Ground-state bootstrap of a chain of quartic oscillators

On the whole of ℝ³, with ħ = 1, H = ½(p_x² + p_y² + p_z²) + V and
  V = 0.5(x² + y² + z²) + 0.25(x⁴ + y⁴ + z⁴) + 0.5[(x − y)⁴ + (y − z)⁴].
Bound the ground energy E₀ on both sides.

Bounds, including derived ones, are rounded outwards (lower ones down, upper ones up). Widths, growth factors and percentages come from the printed numbers, and keep two significant digits.

Expanded, V = 0.75x⁴ − 2x³y + 3x²y² − 2xy³ + 1.25y⁴ − 2y³z + 3y²z² − 2yz³ + 0.75z⁴ + 0.5x² + 0.5y² + 0.5z². The ground state is invariant under (x, y, z) → (−x, −y, −z) and (x, z) → (z, x). The partial derivatives of V are
  V_x = 3x³ − 6x²y + 6xy² − 2y³ + x
  V_y = −2x³ + 6x²y − 6xy² + 5y³ − 6y²z + 6yz² − 2z³ + y
  V_z = −2y³ + 6y²z − 6yz² + 3z³ + z
Stationarity, ⟨[H, O]⟩ = 0, gives
  O = xp_x: ⟨p_x²⟩ = 3⟨x⁴⟩ − 6⟨x³y⟩ + 6⟨x²y²⟩ − 2⟨xy³⟩ + ⟨x²⟩
  O = yp_y: ⟨p_y²⟩ = −2⟨x³y⟩ + 6⟨x²y²⟩ − 6⟨xy³⟩ + 5⟨y⁴⟩ − 6⟨y³z⟩ + 6⟨y²z²⟩ − 2⟨yz³⟩ + ⟨y²⟩
  O = xp_y − yp_x: −2⟨x⁴⟩ + 3⟨x³y⟩ − ⟨xy³⟩ − 6⟨xy²z⟩ + 6⟨xyz²⟩ − 2⟨xz³⟩ + 2⟨y⁴⟩ = 0
  O = yp_z − zp_y: 2⟨x³z⟩ − 6⟨x²yz⟩ + 6⟨xy²z⟩ − 2⟨y⁴⟩ + ⟨y³z⟩ − 3⟨yz³⟩ + 2⟨z⁴⟩ = 0
So E₀ = ⟨ε⟩, with ε = 2.25x⁴ − 6x³y + 9x²y² − 6xy³ + 3.75y⁴ − 6y³z + 9y²z² − 6yz³ + 2.25z⁴ + x² + y² + z².

Every state has ⟨O†O⟩ ≥ 0, and the ground state also has ⟨O†[H, O]⟩ ≥ 0, as O cannot lower its energy. For O = ∂_x + W, with a polynomial W, these are ⟨P⟩ ≥ 0 and ⟨N⟩ ≥ 0, where
  P = xV_x + W² − W_x, N = ½V_xx − 2WV_x + 0.5|∇W|², and likewise in the other variables.

From below:
  O = ∂_x + 1.6x − 0.3y: P₁ = 3x⁴ − 6x³y + 6x²y² − 2xy³ + 3.56x² − 0.96xy + 0.09y² − 1.6
  O = ∂_y − 0.3x + 1.9y − 0.3z: P₂ = −2x³y + 6x²y² − 6xy³ + 5y⁴ − 6y³z + 6y²z² − 2yz³ + 0.09x² − 1.14xy + 0.18xz + 4.61y² − 1.14yz + 0.09z² − 1.9
  O = ∂_z − 0.3y + 1.6z: P₃ = −2y³z + 6y²z² − 6yz³ + 3z⁴ + 0.09y² − 0.96yz + 3.56z² − 1.6
  ε − 0.5P₁ − 0.5P₂ − 0.5P₃ = 0.75x⁴ − 2x³y + 3x²y² − 2xy³ + 1.25y⁴ − 2y³z + 3y²z² − 2yz³ + 0.75z⁴ − 0.825x² + 1.05xy − 0.09xz − 1.395y² + 1.05yz − 0.825z² + 2.55
This equals 2.02 + vᵀGv, where the positive pivots of G's Gaussian elimination show that it is a sum of squares:
  v = (z², yz, y², xz, xy, x², 1), G = [0.75, −1, 0.58, 0, 0.09, −0.05, −0.4125; −1, 1.84, −1, −0.09, −0.11, 0.09, 0.525; 0.58, −1, 1.25, 0.11, −1, 0.58, −0.6975; 0, −0.09, 0.11, 0.1, −0.09, 0, −0.045; 0.09, −0.11, −1, −0.09, 1.84, −1, 0.525; −0.05, 0.09, 0.58, 0, −1, 0.75, −0.4125; −0.4125, 0.525, −0.6975, −0.045, 0.525, −0.4125, 0.53], pivots ≈ 0.75, 0.51, 0.70, 0.077, 0.20, 0.13, 0.0094
Hence E₀ ≥ 2.02.

From above:
  O = ∂_x + 2.5x − 0.3y: N₄ = −15x⁴ + 31.8x³y − 33.6x²y² + 13.6xy³ − 1.2y⁴ − 0.5x² − 5.4xy + 3y² + 3.67
  O = ∂_y − 0.3x + 3.1y − 0.3z: N₅ = −1.2x⁴ + 16x³y − 1.2x³z − 40.8x²y² + 3.6x²yz + 40.2xy³ − 7.2xy²z + 3.6xyz² − 1.2xz³ − 31y⁴ + 40.2y³z − 40.8y²z² + 16yz³ − 1.2z⁴ + 3x² − 5.4xy + 1.3y² − 5.4yz + 3z² + 5.395
  O = ∂_z − 0.3y + 2.5z: N₆ = −1.2y⁴ + 13.6y³z − 33.6y²z² + 31.8yz³ − 15z⁴ + 3y² − 5.4yz − 0.5z² + 3.67
  −ε − 0.23N₄ − 0.18N₅ − 0.23N₆ = 1.416x⁴ − 4.194x³y + 0.216x³z + 6.072x²y² − 0.648x²yz − 4.364xy³ + 1.296xy²z − 0.648xyz² + 0.216xz³ + 2.382y⁴ − 4.364y³z + 6.072y²z² − 4.194yz³ + 1.416z⁴ − 1.425x² + 2.214xy − 2.614y² + 2.214yz − 1.425z² − 2.6593
This equals −3.53 + vᵀGv:
  v = (z², yz, y², xz, xy, x², 1), G = [1.416, −2.097, 1.18, 0.108, −0.041, −0.111, −0.7125; −2.097, 3.712, −2.182, −0.283, 0.48, −0.041, 1.107; 1.18, −2.182, 2.382, 0.168, −2.182, 1.18, −1.307; 0.108, −0.283, 0.168, 0.222, −0.283, 0.108, 0; −0.041, 0.48, −2.182, −0.283, 3.712, −2.097, 1.107; −0.111, −0.041, 1.18, 0.108, −2.097, 1.416, −0.7125; −0.7125, 1.107, −1.307, 0, 1.107, −0.7125, 0.8707], pivots ≈ 1.4, 0.61, 1.1, 0.19, 0.044, 0.078, 0.024
Hence E₀ ≤ 3.53.

Give weight 1 to x, y and z and weight 2 to each momentum. Both conditions, for all O up to a total weight, and stationarity, for products of two such O, form a semidefinite program in the moments. Its least and greatest ⟨H⟩ bound E₀, and its duals are checked exactly. The width between the bounds is relative to the zero-point energy, E₀ − min V ≈ 2.54.

constraints | free moments | lower | upper | width | seconds
⟨V⟩ with position moments only | 13 | 0 | none | — | 0.03
weight 2, without ⟨O†[H, O]⟩ ≥ 0 | 12 | 2.11 | none | — | 0.03
weight 2 (13 operators) | 12 | 2.11 | 3.22 | 0.44 | 0.06
weight 3 (32 operators) | 32 | 2.5323 | 2.572 | 0.016 | 0.2
weight 4 (71 operators) | 65 | 2.535052 | 2.53545 | 1.6×10⁻⁴ | 0.9
weight 5 (140 operators) | 129 | 2.53506430 | 2.53506477 | 1.9×10⁻⁷ | 7

Trial states give E₀ ≤ 2.70 (Hartree product) and E₀ ≤ 2.53506434 (24 oscillator states a variable). The bootstrap's upper bound passes the first at weight 3.

With constraints left out at weight 4, each bound's distance from the opposite end of the best interval, [2.53506430, 2.53506434], grows by the factor in brackets:

restriction | lower | upper
momenta appear in no product | 2.5265 (×690) | 3.12 (×1500)
no O above weight 2 mixes three variables | 2.535043 (×1.7) | 2.53555 (×1.3)
⟨O†O⟩ only without momenta | 2.34 (×16000) | 2.603 (×180)
⟨O†O⟩ only to weight 3 | 2.5328 (×180) | 2.5443 (×24)
no O of weight 4 acts on x or z | 2.5331 (×160) | 2.567 (×83)

The same constraints bound other means. The further columns are uncertified.

mean of | certified at weight 4 | a loose optimum at weight 2, without ⟨O†[H, O]⟩ ≥ 0 | Hartree product state
x² | [0.28030, 0.28046] | 0.3328 | 0.24
y² | [0.24334, 0.24351] | 0.28 | 0.19
xy | [0.06677, 0.06689] | 0.057 | 0 within 10⁻⁴
xz | [0.02750, 0.02763] | 0.018 | 0 within 10⁻⁴
x⁴ | [0.22510, 0.22527] | 0.1472 | 0.17
p_x² | [0.96538, 0.96562] | 0.78 | 1.03

The loose optimum has ⟨x⁴⟩/⟨x²⟩² = 1.33, while the true ratio is in [2.861, 2.868]. The variance of x is at least 0.28, so the dipole sum rule makes its polarizability at least 4 × 0.28² ≥ 0.313. A Gaussian with variances 0.24, 0.19 and 0.24 gives E₀ ≤ 2.703, above the best upper bound by 6.6% of the zero-point energy.